Temple's bound for an electron and 4 charges in a centred triangle

Centre 1 (charge 1) is at (0,0,0); centres 2–4 (charge −0.1) are at height z = 0, 4 from the z axis, at azimuths 0°, 120° and 240°. They are held fixed. An electron in ℝ³, at distances r₁, …, r₄ from them, has H = −½Δ − 1/r₁ + 0.1/r₂ + 0.1/r₃ + 0.1/r₄ in atomic units. We enclose its ground energy E from a trial function's mean ⟨H⟩ and variance σ².

Bounds are rounded outwards (lower ones down, upper ones up), and gaps come from the printed numbers. Each basis's ⟨H⟩ and Eckart's numerator are rounded up, and ρ and Eckart's denominator down.

The point group D₃h makes the sites within {2–4} equivalent. The distances, which the sums use unrounded, are
site | to 1 | to 2 | to 3 | to 4 | others' charge/distance, summed | ⟨H⟩ in its 1s orbital
1 | 0 | 4 | 4 | 4 | −0.0750 | −0.425
2 | 4 | 0 | 6.93 | 6.93 | 0.221 | –

The ground state has no node, so the group leaves it unchanged, and all trial functions below are invariant too. If ρ is at most the next level of that symmetry, then ⟨(H−E)(H−ρ)⟩ ≥ 0, so E ≥ ⟨H⟩ − σ²/(ρ − ⟨H⟩) once ⟨H⟩ < ρ. Birman–Schwinger with N Sturmian shells on each of the 4 sites and a bounded tail certifies these floors under the first three such levels:
N | lowest | second | third | time
2 | −0.484 | −0.0897 | −0.0556 | 10 ms
4 | −0.444 | −0.0811 | −0.0339 | 20 ms
6 | −0.434 | −0.0784 | −0.0328 | 20 ms
8 | −0.430 | −0.0772 | −0.0322 | 30 ms
12 | −0.427 | −0.0762 | −0.0317 | 0.2 s
16 | −0.4261 | −0.07572 | −0.03142 | 0.9 s
So take ρ = −0.0758.

As a first trial function u, add up
2e^(−0.08r₁²) + 10e^(−0.4r₁²) + 9e^(−2.5r₁²).
With T = −½Δ and V = T − H, normalized u has ⟨T⟩ = 0.486, ⟨V⟩ = 0.905, ‖Tu‖² = 0.877, 2⟨Tu,Vu⟩ = 2.149 and ⟨V²⟩ = 1.693. So ⟨H⟩ is in [−0.419, −0.418] and σ² = ‖Hu‖² − ⟨H⟩² ≈ 0.877 − 2.149 + 1.693 − 0.175, from unrounded integrals, is at most 0.247, which gives E ≥ −0.419 − 0.247/0.3422 ≥ −1.15.

Now give each site Gaussians with exponents 0.02×2.5ʲ, j = 0–31 for s, 1–10 for p, 1–6 for d and 2–4 for f, and keep their combinations of that symmetry; the interval integrals take 1.9 s. Temple uses the Ritz vector, and Lehmann's bound is Temple's maximized over the basis, which grows in j or in angular momentum, whichever gives the smaller σ². The split is the percentage of σ² within 0.12 of a site, from 0.12 to 1.2, and beyond 1.2 (uncertified).
basis | size | ⟨H⟩ | σ² ≤ | split | Temple | Lehmann | its gap/(−E)
s, j≤3 | 8 | −0.3721 | 0.240 | 36/55/9 | −1.183 | −0.446 | 17%
s, j≤6 | 14 | −0.4234 | 0.194 | 86/14/<1 | −0.982 | −0.443 | 4.6%
s, j≤10 | 22 | −0.4251 | 0.0397 | 99/1/<1 | −0.539 | −0.441 | 3.7%
s, j≤15 | 32 | −0.42516 | 0.00418 | 100/<1/<1 | −0.4372 | −0.4323 | 1.7%
s, j≤20 | 42 | −0.42516 | 0.000448 | 95/1/4 | −0.4265 | −0.4264 | 0.29%
s, j≤25 | 52 | −0.425164 | 6.62×10⁻⁵ | 65/7/28 | −0.42536 | −0.42535 | 0.044%
s, j≤31 | 64 | −0.4251643 | 2.64×10⁻⁵ | 13/18/69 | −0.425240 | −0.425234 | 0.016%
sp, j≤31 | 74 | −0.4251760 | 1.23×10⁻⁵ | 24/11/65 | −0.425212 | −0.425209 | 0.0078%
spd, j≤31 | 92 | −0.4251799 | 5.98×10⁻⁶ | 48/10/42 | −0.425198 | −0.425197 | 0.0040%
spdf, j≤31 | 101 | −0.4251803 | 5.49×10⁻⁶ | 56/13/31 | −0.425197 | −0.425195 | 0.0035%
In the last row Temple's bound is 5.49×10⁻⁶/0.349 ≈ 1.6×10⁻⁵ under ⟨H⟩, and beats the Sturmian floor −0.4261.

Raising the top exponent from 191 to 18626 divides σ² by 9.5 and lifts Temple's bound by 0.10, while the unrounded ⟨H⟩ moves by 8×10⁻⁶. A missing cusp costs variance in proportion to (charge × ψ)² at the site. The best ψ has |ψ| = 0.56 at {1} and |ψ| = 0.0090 at {2–4}, which, counting every site, predicts shares of 100% and <1%; within 0.12 of the sites, the row s, j≤15 has 100% and <1%. In the row s, j≤3, Lehmann's vector cuts Temple's error, measured from −0.4251803, 36-fold although only 10% of it is the wanted state; 90% is the last row's second Ritz state, at −0.0746.

Leaving out some of the 101 functions moves the two unrounded bounds as follows:
left out | ⟨H⟩ rises by | Lehmann falls by
j>10 | 7.9×10⁻⁶ | 0.014
exponents up to 0.05 | 3.8×10⁻⁵ | 1.8×10⁻⁵
p | 9.0×10⁻⁷ | 5.3×10⁻⁶
d | 3.2×10⁻⁶ | 9.9×10⁻⁶
f | 4.0×10⁻⁷ | 2.2×10⁻⁶
those on {1} | 0.12 | 0.036
those on {2–4} | 6.8×10⁻⁶ | 4.7×10⁻⁵

With ρ = −0.0897 from N = 2, Temple's last gap would be 1.6×10⁻⁵ in place of 1.6×10⁻⁵. Lehmann's method with two levels under ρ = −0.0315 gives E ≥ −0.425193. Its floor for the second level of this symmetry, with the second Ritz value, puts that level in [−0.07547, −0.07462], which is [0.34971, 0.35058] above E. By Eckart's inequality, at most (⟨H⟩ − E)/(ρ − E) ≤ 1.3×10⁻⁵/0.349 ≤ 3.8×10⁻⁵ of the last Ritz vector's squared norm lies outside the true state. Altogether −0.425193 ≤ E ≤ −0.4251803.